Bounds at every coupling for a Coulomb-plus-linear potential in four dimensions

A particle in four dimensions has H = −∇² + V with V = −1/r + gr (ħ²/2m = 1). E₀ is its lowest energy with angular momentum ℓ = 1. Enclose E₀ for every g > 0 between two values of a single function.

Bounds are rounded outwards (lower ones down, upper ones up). Percentage gaps come from the rounded numbers as printed.

Writing ψ = rYf(r), with Y a spherical harmonic, makes f a radial function in 6 dimensions, with ∇²f = f″ + 5f′/r and weight r⁵.

With s = 1/⟨1/r⟩, the square ‖f′ + af‖² ≥ 0 at the best a puts the kinetic energy at or above 25/(4s²), and ⟨r⟩ ≥ s. So E₀ ≥ ε(g), the minimum of Φ(s) = gs − 1/s + 25/(4s²). Setting Φ′ = 0 gives
  g = 25/(2s³) − 1/s² and ε = 75/(4s²) − 2/s
which is the global minimum, as Φ(t) − ε = (t − s)²[25/(4s²) + gt]/t².

The state f = e^(−ar) with a = 5/(2s) saturates the first inequality, but has ⟨r⟩ = 3/a = 6s/5. So ε(g) ≤ E₀ ≤ ε(6g/5), and as g → ∞ the ratio of the bounds tends to (6/5)^(2/3) ≈ 1.13. At g = 1/10, 1 and 10, Φ is least near s = 4.338, 2.177 and 1.046, and at 6/5 times those couplings near 4.118, 2.057 and 0.9863.

At three couplings, the last bounds on E₀ and their gap as a share of the kinetic energy are
g | lower | upper | numerical (uncertified) | kinetic energy (uncertified) | gap
1/10 | 0.535 | 0.620 | 0.603 | 0.358 | 24%
1 | 3.03 | 3.46 | 3.36 | 1.43 | 30%
10 | 15.21 | 17.25 | 16.76 | 6.24 | 33%